The vorticity at which a superconducting disc nucleates in a uniform field

The linearized Ginzburg–Landau operator H = (−i∇ − A)² acts on the continuum disc r < 1, with ∂ψ/∂r = −½ψ at r = 1. The field is B = 8, so A_φ = 4r. Which angular factor e^(imφ) has the lowest level E, and what is E?

Bounds are rounded outwards (lower ones down, upper ones up). Gaps come from the printed numbers.

The enclosed flux is Φ = 4r² quanta, and sector m has the potential (m − Φ)²/r². Since 0 ≤ Φ ≤ 4, any m < 0 or m > 4 has a higher potential everywhere than the nearer of those two, and can't be lowest. Put x = r² and write the radial function as r^|m| f(x). For f > 0 obeying the boundary conditions, a sector's lowest level lies within the range of Hf/f (Barta). When its numerator and denominator are expanded in x^j(1 − x)^(n − j), with n the larger degree, Hf/f is a weighted mean of the ratios of their coefficients. Numerical solutions suggest separating the sectors at 5.3.

m = 2: Hf = −4x f″ − 12f′ − (16 − 16x)f, with f′(1) = −(5/4)f(1).
  f = 19 − 33x + 30x² − 17x³ + 6x⁴ − x⁵, f′ = −33 + 60x − 51x² + 24x³ − 5x⁴,
  Hf/f = (92 − 128x + 12x² + 176x³ − 228x⁴ + 112x⁵ − 16x⁶)/(19 − 33x + 30x² − 17x³ + 6x⁴ − x⁵).
The ratios are 92/19 ≈ 4.84, 424/81 ≈ 5.23, 752/150 ≈ 5.01, 784/153 ≈ 5.12, 472/90 ≈ 5.24, 144/29 ≈ 4.97, 20/4 ≈ 5.00, all below 5.3.

m = 0: Hf = −4x f″ − 4f′ + 16x f, with f′(1) = −(1/4)f(1).
  f = 12 − 17x + 11x² − 2x³, f′ = −17 + 22x − 6x²,
  Hf/f = (68 + 16x − 200x² + 176x³ − 32x⁴)/(12 − 17x + 11x² − 2x³).
The ratios are 68/12 ≈ 5.67, 288/31 ≈ 9.29, 256/32 ≈ 8.00, 96/17 ≈ 5.65, 28/4 ≈ 7.00, all above 5.3.

m = 1: Hf = −4x f″ − 8f′ − (8 − 16x)f, with f′(1) = −(3/4)f(1).
  f = 45 − 75x + 69x² − 38x³ + 13x⁴ − 2x⁵, f′ = −75 + 138x − 114x² + 52x³ − 10x⁴,
  Hf/f = (240 − 336x + 72x² + 368x³ − 472x⁴ + 224x⁵ − 32x⁶)/(45 − 75x + 69x² − 38x³ + 13x⁴ − 2x⁵).
The ratios are 240/45 ≈ 5.33, 1104/195 ≈ 5.66, 1992/369 ≈ 5.40, 2096/388 ≈ 5.40, 1304/238 ≈ 5.48, 432/81 ≈ 5.33, 64/12 ≈ 5.33, all above 5.3.

m = 3: Hf = −4x f″ − 16f′ − (24 − 16x)f, with f′(1) = −(7/4)f(1).
  f = 25 − 46x + 40x² − 19x³ + 4x⁴, f′ = −46 + 80x − 57x² + 16x³,
  Hf/f = (136 − 96x − 328x² + 648x³ − 400x⁴ + 64x⁵)/(25 − 46x + 40x² − 19x³ + 4x⁴).
The ratios are 136/25 ≈ 5.44, 584/79 ≈ 7.39, 648/106 ≈ 6.11, 448/75 ≈ 5.97, 208/27 ≈ 7.70, 24/4 ≈ 6.00, all above 5.3.

m = 4: Hf = −4x f″ − 20f′ − (32 − 16x)f, with f′(1) = −(9/4)f(1).
  f = 33 − 65x + 57x² − 26x³ + 5x⁴, f′ = −65 + 114x − 78x² + 20x³,
  Hf/f = (244 − 128x − 680x² + 1104x³ − 576x⁴ + 80x⁵)/(33 − 65x + 57x² − 26x³ + 5x⁴).
The ratios are 244/33 ≈ 7.39, 1092/100 ≈ 10.92, 1248/127 ≈ 9.83, 736/85 ≈ 8.66, 300/29 ≈ 10.34, 44/4 ≈ 11.00, all above 5.3.

So the ground state has m = 2. Polynomials fitted to flatten Hf/f about the numerical energies, checked exactly, for it and for m = 1, which lies about 0.355 higher:
degree | E ≥ | E ≤ | m = 1 level ≥ | ≤ | E's gap/splitting | seconds
3 | 3.7 | 6.0 | 4.4 | 6.1 | 6.5 | 0.01
4 | 4.90 | 5.24 | 5.30 | 5.54 | 0.96 | 0.01
6 | 5.0748 | 5.0783 | 5.4299 | 5.4327 | 0.0099 | 0.01
8 | 5.076555 | 5.076574 | 5.431299 | 5.431314 | 5.4e-5 | 0.03
11 | 5.0765641944 | 5.0765641973 | 5.4313064298 | 5.4313064323 | 8.2e-9 | 0.04

The candidate sectors' lowest levels are about 6.934 (m = 0), 5.4313 (m = 1), 5.0766 (m = 2), 6.526 (m = 3) and 9.990 (m = 4). The commutator bound H ≥ B would claim 8, which is false here: it omits a boundary term.

The lowest sector as B is scaled:
factor | m | lower | upper
0.3 | 0 | 1.5382 | 1.5383
0.55 | 0 | 2.9935 | 2.9936
0.85 | 1 | 4.3446 | 4.3447
1 | 2 | 5.0765 | 5.0766
1.1 | 2 | 5.5010 | 5.5011